CN¹²⁺ at a bond length of 0.4, 4dδ state: a lower bound for an excited state, by cutting at its nodes

An electron moves around two fixed nuclei on the z axis: A, of charge 7, at z = −0.2, and B, of charge 6, at z = 0.2. Its distances are a from A and b from B. In atomic units, without the constant Coulomb energy between A and B,
  H = −∇²/2 + V, with V = −7/a − 6/b.
Use the prolate spheroidal coordinates λ = 5(a + b)/2 and μ = 5(a − b)/2, and let p = λ² − μ², so that λ ≥ 1, −1 ≤ μ ≤ 1 and V = 5μ/p − 65λ/p. The eigenfunctions with angular momentum 2 about the axis can be taken to be (x + iy)² times a function of λ times a function of μ. E is the energy of the one with one node in λ and no nodes in μ, named here by its united-atom limit. Numerically, E ≈ −5.02295 (computed). The task is to prove E ≥ −5.03 without a basis set.

With the factor (x + iy)² taken out, 0.08p(H + 5.03) acts as the sum of
  L = −(λ² − 1)∂²/∂λ² − 6λ∂/∂λ + 0.4024λ² − 5.2λ and
  M = −(1 − μ²)∂²/∂μ² + 6μ∂/∂μ + 0.4μ − 0.4024μ².
Let F be L's eigenvalue with one node, and G be M's with no nodes. If −5.03 is replaced by a higher energy, F + G falls, because p > 0, and it vanishes at E. So the claim is that F + G ≥ 0. Numerically F ≈ 0.0795 and G ≈ −0.0617, so the two lower bounds can afford to lose 0.0178 between them.

To bound an eigenvalue with n nodes, cut the range at any n points. Vanishing there is n conditions, so by the min–max principle the eigenvalue is at least the lowest of the pieces' own lowest eigenvalues, for functions that vanish at the cuts. Nothing is lost if the cuts are at the true nodes. By Barta's inequality, a piece's lowest eigenvalue is at least the infimum of w = Lφ/φ, or Mφ/φ, for any smooth φ that is positive inside it. Take φ to be exp(−S) times a factor that vanishes at the cuts, with separate coefficients in S on each piece. The terms to try are drawn at random from a short list. They are judged by the total over the pieces, since moving the cuts can share out a gain. Optimized values are only computed. The losses come from the printed numbers, as does the final percentage, which is rounded up.

A hydrogen-like 4d orbital with this energy has its radial node at r ≈ 0.946. At that distance from the axis in the midplane, λ = √(1 + 25r²), so first cut at λ = 4.8. With only λ in S, some piece has no bound (computed), so include ln(λ) too.
On 1 ≤ λ ≤ 4.8, with φ = (4.8 − λ) exp(−αλ − β ln(λ)),
  w = −β(λ² − 1)/λ² + 6β + (6α − 5.2)λ + 0.4024λ² − 2β(λ² − 1)/(λ(4.8 − λ)) − 2α(λ² − 1)/(4.8 − λ) + 6λ/(4.8 − λ) − (β/λ + α)²(λ² − 1).
The best choice is α ≈ 0.650 and β ≈ −0.016, for which inf w ≈ 0.58.
On λ ≥ 4.8, with φ = (λ − 4.8) exp(−αλ − β ln(λ)),
  w = −β(λ² − 1)/λ² + 6β + (6α − 5.2)λ + 0.4024λ² + 2β(λ² − 1)/(λ(λ − 4.8)) + 2α(λ² − 1)/(λ − 4.8) − 6λ/(λ − 4.8) − (β/λ + α)²(λ² − 1).
The best choice is α ≈ 0.607 and β ≈ 0.224, for which inf w ≈ −1.03.

μ needs no cut.
On −1 ≤ μ ≤ 1, with φ = exp(−αμ),
  w = −α²(1 − μ²) + (0.4 − 6α)μ − 0.4024μ².
The best choice is α ≈ 0.067, for which inf w ≈ −0.40.

Round 1. The bounds lose 1.1 on F and 0.34 on G, so work on F. The lowest piece is λ ≥ 4.8. A piece's level rises as it shrinks, so adjust the cut numerically, towards equal bounds. Rounded, the new cut is at λ = 5.0634, and inf w on the pieces is 0.0695 and 0.0695.

Round 2. The bounds lose 0.010 on F and 0.34 on G, so work on G. The best S is about 0.0667μ, for which w is −0.33, −0.10, 0.00, −0.07 and −0.26 at μ = −0.9, −0.5, 0, 0.4 and 0.8. Try another term in S:
  term | inf w
  ln(2 − μ) | −0.0901
  ln(1 + μ²) | −0.1040
  μ² | −0.0624
Keep μ², so that S = αμ + βμ².

The bounds are now about 0.0695 and −0.0624, whose sum is safely positive. So it is enough to prove F ≥ 0.066 and G ≥ −0.066. On each piece, try subsets of the terms, and keep the fewest that leave room for rounding. Round their coefficients one at a time, optimizing the rest again. With these rounded coefficients, each piece's inequality is one for a polynomial on an interval, and is proved by Bernstein subdivision:
  1 ≤ λ ≤ 5.0634: φ = (5.0634 − λ) exp(−S) with S = 0.625λ − 0.06 ln(λ) gives w ≥ 0.066
  λ ≥ 5.0634: φ = (λ − 5.0634) exp(−S) with S = 0.6334λ − 0.085 ln(λ) gives w ≥ 0.066
  −1 ≤ μ ≤ 1: φ = exp(−S) with S = 0.068μ − 0.029μ² gives w ≥ −0.066
Hence F + G ≥ 0, and E ≥ −5.03, which is within 0.15% of the computed E.